Density-matrix conditions for a seven-site cluster with 10 bonds in the Hubbard model

The seven sites have one orbital each, and the 10 bonds are 1–2–…–7, 1–4, 1–5, 2–5 and 3–5. The Hamiltonian is H = −t Σ hᵢⱼ + U Σ nᵢ↑nᵢ↓, where hᵢⱼ = Σσ (c†ᵢσ cⱼσ + h.c.) hops along a bond. Here t = −1 and U = 3, so energies are in units of |t|.

We bound E₀, the lowest energy of this finite lattice model with seven electrons and any spin, by minimizing ⟨H⟩ under conditions that every two-electron density matrix obeys. The dual solutions are verified in interval arithmetic.

Bounds are rounded outwards (lower ones down, upper ones up). Gaps, gains and their percentages come from the printed numbers.

The one-electron levels are −2, −1.827, −0.600, 0 (twice), 1.095 and 3.332, so seven free electrons leave an open shell, with one in the two orbitals at 0. The best determinant found gives E₀ ≤ −4.378 and a Lanczos vector of spin 1/2 over 1225 determinants gives E₀ ≤ −4.847, a correlation energy of 0.469.

Averaged over spin rotations and the eight permutations of the sites that preserve H, the one- and two-electron density matrices have 168 distinct entries, which fix ⟨H⟩ and are tied by ⟨Σnᵢ⟩ = 7 and ⟨c†c(Σnᵢ − 7)⟩ = 0. Condition D asks for ⟨A†A⟩ ≥ 0 for every combination A of products cc, which gives blocks of 28 singlet and 21 triplet pairs. Alone, it lets all 21 electron pairs take the ground state of two electrons with the one-body terms divided by 6. That energy is at least −0.6049 for a singlet and −0.6379 for a triplet, so E₀ ≥ 21×(−0.6379) = −13.3959. This puts 3.50 electrons in one orbital.

Q does the same for c†c†, and G for c†c less a constant, with 49 charge and 49 spin operators. T1 and T2 ask for ⟨A†A + AA†⟩ ≥ 0 with A made of ccc or of c†cc, in which three-electron terms cancel; T2 has 343 spin-½ and 147 spin-3/2 operators. Symmetry splits the blocks further.

conditions | largest block | seconds | E₀ ≥ | gap/correlation energy
DQ | 13 | 0.06 | −6.001 | 246%
DG | 19 | 0.1 | −5.371 | 112%
DQG | 19 | 0.1 | −5.225 | 81%
DQG + T1 | 34 | 0.3 | −5.046 | 42%
DQG + T2 terms within a bond | 28 | 0.2 | −5.225 | 81%
DQG + T2 terms on any two sites | 49 | 0.2 | −5.171 | 69%
DQG + T1 + T2 | 106 | 1.3 | −4.969 | 26%
DQG at Sᶻ = ½, without the spin average | 37 | 0.6 | −5.158 | 66%

The optima found violate the missing conditions by these lowest eigenvalues, for A with a unit vector of coefficients over distinct products of spin orbitals.

optimum | Q (singlet, triplet) | G (charge, spin) | T1 (spin ½, 3/2) | T2 (spin ½, 3/2)
D | −2.5, −0.75 | −8.8, −1.8 | −2.5, −0.75 | −8.8, −1.8
DQ | imposed | −0.27, −0.28 | −0.13, −0.063 | −0.39, −0.34
DG | −0.091, −0.0079 | imposed | −0.10, −0.026 | −0.13, −0.040
DQG | imposed | imposed | −0.042, −0.025 | −0.056, −0.040
DQG + T1 | imposed | imposed | imposed | −0.016, −0.020

A most violated T2 operator at the DQG optimum has 1%, 56% and 43% of its weight on one, two and three sites. Of the 0.256 that T1 and T2 gain together, T1 alone brings 70% and T2 within bonds 0%. Taking one block out of DQG lowers its unrounded bound by 0.222 for G's spin block, 0.171 for D's singlets, 0.142 for Q's singlets, 0.023 for G's charge block and 0.002 for D's triplets, and by under 0.001 for Q's triplets. Some of the uncertified optimal moments compare with the symmetry-averaged trial state's as follows.

moment | DQ | DQG | all five | trial state
⟨n₁⟩ | 0.973 | 0.997 | 0.995 | 1.047
⟨n₅⟩ | 1.118 | 1.087 | 1.086 | 0.984
⟨n₆⟩ | 0.984 | 0.949 | 0.951 | 0.894
⟨n₇⟩ | 1.007 | 0.978 | 0.984 | 0.936
⟨n₁↑n₁↓⟩ | 0.058 | 0.094 | 0.105 | 0.127
⟨n₅↑n₅↓⟩ | 0.163 | 0.182 | 0.200 | 0.136
⟨n₆↑n₆↓⟩ | 0.071 | 0.105 | 0.116 | 0.102
⟨n₇↑n₇↓⟩ | 0.067 | 0.078 | 0.089 | 0.057
⟨h₁₂⟩ | −0.636 | −0.683 | −0.684 | −0.789
⟨h₁₅⟩ | −0.696 | −0.617 | −0.613 | −0.444
⟨h₅₆⟩ | −0.756 | −0.943 | −0.927 | −1.178
⟨h₆₇⟩ | −1.520 | −1.300 | −1.325 | −1.150
⟨S₁·S₂⟩ | −0.212 | −0.185 | −0.197 | −0.355
⟨S₁·S₅⟩ | −0.197 | −0.064 | −0.079 | −0.015
⟨S₅·S₆⟩ | −0.259 | −0.212 | −0.185 | −0.278
⟨S₆·S₇⟩ | −0.885 | −0.428 | −0.412 | −0.309
natural occupation 3 | 1.611 | 1.359 | 1.358 | 1.021
natural occupation 4 | 0.706 | 0.806 | 0.820 | 1.000
natural occupation 5 | 0.706 | 0.806 | 0.820 | 1.000

As the electron number N varies, the first three rungs give these lower bounds.

N | best determinant | trial spin | E₀ ≤ | DQ | DG | DQG | last gap/correlation energy
3 | −4.9941 | 1/2 | −5.2774 | −5.379 | −5.309 | −5.2841 | 2.4%
4 | −5.865 | 0 | −6.416 | −6.807 | −6.446 | −6.434 | 3.3%
5 | −5.754 | 1/2 | −6.365 | −7.099 | −6.590 | −6.535 | 28%
6 | −5.125 | 0 | −5.755 | −6.793 | −6.203 | −6.123 | 58%
7 | −4.378 | 1/2 | −4.847 | −6.001 | −5.371 | −5.225 | 81%
8 | −2.997 | 0 | −3.571 | −4.385 | −3.916 | −3.734 | 28%
9 | −0.461 | 1/2 | −0.971 | −1.701 | −1.747 | −1.143 | 34%